Energy bounds for the spin-½ transverse-field Ising chain with bonds from the substitution A → AB, B → AAB

An infinite chain has spins Sₙ of length ½ (ħ = 1). A bond of type A adds −0.5 SˣₙSˣₙ₊₁ to H, and one of type B adds −SˣₙSˣₙ₊₁. Each site adds −0.25 Sᶻₙ. The letters are those of the infinite word that A → AB, B → AAB generates. Bound the ground-state energy per site, e.

Bounds are rounded outwards (lower ones down, upper ones up). Gaps come from the printed bounds.

The word begins ABAABABABAABABAABABAABAB. The letter counts transform by [[1, 2], [1, 1]], with leading eigenvalue 1 + √2, so A and B have frequencies 2 − √2 and −1 + √2. Counting longer words in the substituted ones gives theirs likewise. Share each term equally among the windows of three spins that hold it. H is the sum of the windows' operators, so e is at least the mean of their lowest levels.

bonds | frequency | operator | lowest level
AA | 3 − 2√2 | −0.25 Sˣ₁Sˣ₂ − 0.25 Sˣ₂Sˣ₃ − (1/12) Sᶻ₁ − (1/12) Sᶻ₂ − (1/12) Sᶻ₃ | −0.16977
AB | −1 + √2 | −0.25 Sˣ₁Sˣ₂ − 0.5 Sˣ₂Sˣ₃ − (1/12) Sᶻ₁ − (1/12) Sᶻ₂ − (1/12) Sᶻ₃ | −0.21917
BA | −1 + √2 | −0.5 Sˣ₁Sˣ₂ − 0.25 Sˣ₂Sˣ₃ − (1/12) Sᶻ₁ − (1/12) Sᶻ₂ − (1/12) Sᶻ₃ | −0.21917

So e ≥ −0.2107.

On four spins equal shares give −0.2075. Shares may depend on the word, if they still add up along the chain. These optimized and rounded ones do better:

bonds | frequency | operator | lowest level
AAB | 3 − 2√2 | −0.1 Sˣ₁Sˣ₂ − 0.4 Sˣ₂Sˣ₃ − 0.5 Sˣ₃Sˣ₄ − 0.12 Sᶻ₂ − 0.16 Sᶻ₃ − 0.07 Sᶻ₄ | −0.2862
ABA | −1 + √2 | −0.01 Sᶻ₄ | −0.005
BAA | 3 − 2√2 | −0.5 Sˣ₁Sˣ₂ − 0.4 Sˣ₂Sˣ₃ − 0.1 Sˣ₃Sˣ₄ − 0.08 Sᶻ₁ − 0.18 Sᶻ₂ − 0.12 Sᶻ₃ − 0.01 Sᶻ₄ | −0.2959
BAB | −4 + 3√2 | −0.5 Sˣ₁Sˣ₂ − 0.5 Sˣ₂Sˣ₃ − 0.5 Sˣ₃Sˣ₄ − 0.08 Sᶻ₁ − 0.18 Sᶻ₂ − 0.16 Sᶻ₃ − 0.07 Sᶻ₄ | −0.4215

So e ≥ −0.2043.

From above, cut the chain into blocks in symmetrized ground states, so that cut bonds average to zero. For example, open blocks have ground energies −0.280 for A, −0.354 for B, −0.675 for AAB, −0.679 for ABA and −0.757 for BAB. Optimized cuts give e ≤ −0.167 for blocks of up to 2 spins, −0.180 for 4, −0.187 for 6, −0.189 for 8, −0.1914 for 10, −0.1932 for 12 and −0.1940 for 14. With up to six, the main blocks are BABAB (42.6% of the spins), ABABA (42.6%) and BABA (14.7%), which as rounded add up to 99.9%. After 8 substitutions A and B become blocks of 985 and 1393 spins that tile the chain with the frequencies of A and B. On them, matrix-product states of bond dimension 16 have energies of at most −197.163 and −278.901, so the mean energy over the mean length gives e ≤ −0.20019.

In the optimized lower bounds below, each window may pass to the next any operator on their common spins, which can beat the shares printed above. A gap is the distance to −0.20019, as a fraction of |e| ≈ 0.20019.

spins | words | equal shares | gap | optimized | gap | time
3 | 3 | −0.2107 | 5.3% | −0.2065 | 3.2% | 0.1 s
4 | 4 | −0.2075 | 3.7% | −0.2029 | 1.4% | 0.2 s
5 | 5 | −0.2058 | 2.8% | −0.2018 | 0.80% | 0.3 s
6 | 6 | −0.2047 | 2.3% | −0.20102 | 0.41% | 1 s

Hence −0.20102 ≤ e ≤ −0.20019. The lower bound comes from the optimized windows of six spins in this table, by a separate certificate that is not printed.